Charge transfer with five strictly correlated electrons on 11 sites of a body-centred cubic lattice

A finite lattice model has five electrons, at most one per site. With coordinates in units of 1/√3, the sites are A (3,0,0), B (0,1,1), C (2,1,1), D (1,0,2), E (3,0,2), F (1,2,2), G (3,2,2), H (0,1,3), J (2,1,3), K (0,3,3), L (1,2,4). The Coulomb pair energy 60/r is rounded to w = 60, 52, 37, 31, 30, 24, 21, 20 at squared distances r² = 1, 4/3, 8/3, 11/3, 4, 19/3, 8, 9. For 0 ≤ x ≤ 0.55 the mean occupations are ρ = A 0.5, B 0.35 + x, C 1 − x, D 0.5, E 0.5, F 0.55 − x, G 0.45, H 0.3, J 0.4, K 0.2 + x, L 0.25. A plan is a mixture of configurations (lists of occupied sites) with these means, and V(x) is the least mean repulsion of any plan.

The pair energies are
   B  C  D  E  F  G  H  J  K  L
A 31 60 37 52 30 37 24 31 20 21
B    52 60 31 60 31 52 37 37 31
C       60 60 60 60 37 52 30 31
D          52 52 37 60 60 31 37
E             37 52 31 60 24 30
F                52 60 60 60 52
G                   31 60 31 37
H                      52 52 60
J                         37 60
K                            60

Lower bounds. For a potential u on the sites, let c be the least of repulsion minus summed u over the 462 configurations. Averaging over a plan gives V(x) ≥ c + Σ u_i ρ_i(x), a line of slope u_B + u_K − u_C − u_F. Each u below is optimal at the stated x, and a configuration that attains c is in brackets.
1. At x = 0, u = (21, 41, 107, 72, 52, 84, 59, 36, 76, 0, 14) has c = 387 − 245 = 142 (ABCJK) and Σuρ = 311.3 − 150x, so V ≥ 453.3 − 150x.
2. At x = 0.55, u = (0, 36, 63, 58, 34, 69, 29, 44, 58, 10, 17) has c = 352 − 133 = 219 (ABDGK) and Σuρ = 215.25 − 86x, so V ≥ 434.25 − 86x.
3. Lines 1 and 2 cross at x ≈ 0.30, where u = (6, 29, 77, 60, 39, 62, 31, 35, 49, 0, 7) has c = 387 − 161 = 226 (ABCJK) and Σuρ = 219.55 − 110x, so V ≥ 445.55 − 110x.
4. Lines 1 and 3 cross at x ≈ 0.19, where u = (19, 41, 99, 72, 52, 84, 53, 34, 70, 0, 6) has c = 387 − 229 = 158 (ABCJK) and Σuρ = 294.6 − 142x, so V ≥ 452.6 − 142x.
5. Lines 2 and 3 cross at x ≈ 0.47, where u = (0, 32, 69, 63, 33, 65, 25, 40, 54, 5, 12) has c = 387 − 160 = 227 (ABCJK) and Σuρ = 212.8 − 97x, so V ≥ 439.8 − 97x.
6. Lines 1 and 4 cross at x ≈ 0.09, where u = (25, 41, 105, 72, 58, 84, 59, 34, 76, 0, 12) has c = 387 − 247 = 140 (ABCJK) and Σuρ = 313.2 − 148x, so V ≥ 453.2 − 148x.
7. Lines 3 and 4 cross at x ≈ 0.22, where u = (19, 42, 90, 73, 52, 75, 44, 35, 62, 0, 7) has c = 387 − 213 = 174 (ABCJK) and Σuρ = 274.8 − 123x, so V ≥ 448.8 − 123x.
8. Lines 3 and 5 cross at x ≈ 0.44, where u = (8, 29, 75, 60, 41, 60, 31, 37, 51, 0, 7) has c = 387 − 163 = 224 (ABCJK) and Σuρ = 219.85 − 106x, so V ≥ 443.85 − 106x.
9. Lines 2 and 5 cross at x ≈ 0.50, where u = (0, 35, 63, 58, 34, 68, 28, 43, 57, 8, 15) has c = 352 − 129 = 223 (ABDGK) and Σuρ = 212.3 − 88x, so V ≥ 435.3 − 88x.

Upper bounds. At both ends, and wherever the highest line changes, a plan attains it:
x = 0: 0.2 ACDFJ + 0.15 BCEGH + 0.15 CEFGH + 0.1 ABCJK + 0.1 ACDJK + 0.1 BCEGL + 0.1 CDEFL + 0.05 ACDFG + 0.05 ACDFL costs 0.2·502 + 0.15·437 + 0.15·480 + 0.1·387 + 0.1·418 + 0.1·415 + 0.1·471 + 0.05·485 + 0.05·440 = 453.3.
Lines 1 and 6, x = 0.1/2 = 0.05: 0.2 BCEGH + 0.15 ABCJK + 0.15 ACDFJ + 0.15 CDEFL + 0.1 ACDJK + 0.1 CEFGH + 0.05 ACDFG + 0.05 ADFGL + 0.05 BCEGL costs 0.2·437 + 0.15·387 + 0.15·502 + 0.15·471 + 0.1·418 + 0.1·480 + 0.05·485 + 0.05·392 + 0.05·415 = 445.8.
Lines 6 and 4, x = 0.6/6 = 0.1: 0.25 BCEGH + 0.2 ABCJK + 0.2 CDEFL + 0.1 ACDJK + 0.05 ACDFG + 0.05 ACDFJ + 0.05 ADFGJ + 0.05 ADFGL + 0.05 CEFGH costs 0.25·437 + 0.2·387 + 0.2·471 + 0.1·418 + 0.05·485 + 0.05·502 + 0.05·456 + 0.05·392 + 0.05·480 = 438.4.
Lines 4 and 7, x = 3.8/19 = 0.2: 0.25 BCEGH + 0.15 ABCJK + 0.15 ACDJK + 0.15 CDEFL + 0.1 ADFGL + 0.1 BCEJK + 0.05 ABDFG + 0.05 ADFGH costs 0.25·437 + 0.15·387 + 0.15·418 + 0.15·471 + 0.1·392 + 0.1·420 + 0.05·427 + 0.05·420 = 424.2.
Lines 7 and 3, x = 3.25/13 = 0.25: 0.2 BCEGH + 0.15 ABCJK + 0.15 BCEJK + 0.15 CDEFL + 0.1 ACDJK + 0.1 ADFGH + 0.05 ABDGK + 0.05 ABDGL + 0.05 ADFGL costs 0.2·437 + 0.15·387 + 0.15·420 + 0.15·471 + 0.1·418 + 0.1·420 + 0.05·352 + 0.05·359 + 0.05·392 = 418.05.
Lines 3 and 8, x = 1.7/4 = 0.425: 0.325 BCEJK + 0.25 ABDGL + 0.15 BCEHK + 0.125 ADFGH + 0.075 ACDJK + 0.05 ABDGK + 0.025 CEGHK costs 0.325·420 + 0.25·359 + 0.15·406 + 0.125·420 + 0.075·418 + 0.05·352 + 0.025·408 = 398.8.
Lines 8 and 5, x = 4.05/9 = 0.45: 0.35 BCEJK + 0.25 ABDGL + 0.15 BCEHK + 0.1 ADFGH + 0.05 ABDGK + 0.05 ACDJK + 0.05 ADGHK costs 0.35·420 + 0.25·359 + 0.15·406 + 0.1·420 + 0.05·352 + 0.05·418 + 0.05·360 = 396.15.
Lines 5 and 9, x = 4.5/9 = 0.5: 0.35 BCEJK + 0.25 ABDGL + 0.15 BCEHK + 0.1 ADGHK + 0.05 ABDGK + 0.05 ABDJK + 0.05 ADFGH costs 0.35·420 + 0.25·359 + 0.15·406 + 0.1·360 + 0.05·352 + 0.05·381 + 0.05·420 = 391.3.
Lines 9 and 2, x = 1.05/2 = 0.525: 0.3 BCEJK + 0.225 ABDGL + 0.175 BCEHK + 0.1 ADGHK + 0.075 ABDJK + 0.05 ABDGK + 0.025 ABGHJ + 0.025 ADFGL + 0.025 BDEGK costs 0.3·420 + 0.225·359 + 0.175·406 + 0.1·360 + 0.075·381 + 0.05·352 + 0.025·386 + 0.025·392 + 0.025·386 = 389.1.
x = 0.55: 0.25 ABDGL + 0.25 BCEJK + 0.2 BCEHK + 0.1 ABDJK + 0.1 ADGHK + 0.05 ABGJK + 0.05 BDEGK costs 0.25·359 + 0.25·420 + 0.2·406 + 0.1·381 + 0.1·360 + 0.05·352 + 0.05·386 = 386.95.
Mixing neighbouring plans attains it in between, so V is exact throughout. Its greatest sag below its end-to-end chord is 5.09, and relative to that the largest gap was 82% with 2 lines, 17% with 3, 7.6% with 4 to 6, 1.4% with 7 and 0.80% with 8.

At a kink two potentials are optimal, so their difference stops a combination of counts n from fluctuating:
x | slope | in every optimal plan
0.05 | −150 → −148 | 3n(E) + 2n(A) − n(CHL) = 1, and also n(ACHL) = 2
0.1 | −148 → −142 | n(BDFHK) = 2
0.2 | −142 → −123 | 10n(CFG) + 9n(J) + n(AEK) = 21, and also n(CFGJ) = 2
0.25 | −123 → −110 | n(HKL) = 1
0.425 | −110 → −106 | n(AEHJ) − n(CF) = 1
0.45 | −106 → −97 | 2n(FKL) − 9n(CG) − 11n(AE) = −18, and also n(ACEG) = 2
0.5 | −97 → −88 | 9n(C) + 8n(D) + 3n(A) + 2n(E) = 11, and also n(AC) = 1
0.525 | −88 → −86 | n(KL) − n(ACDE) = −1
For any bias b between −142 and −123, V(x) − bx is least at x = 0.2.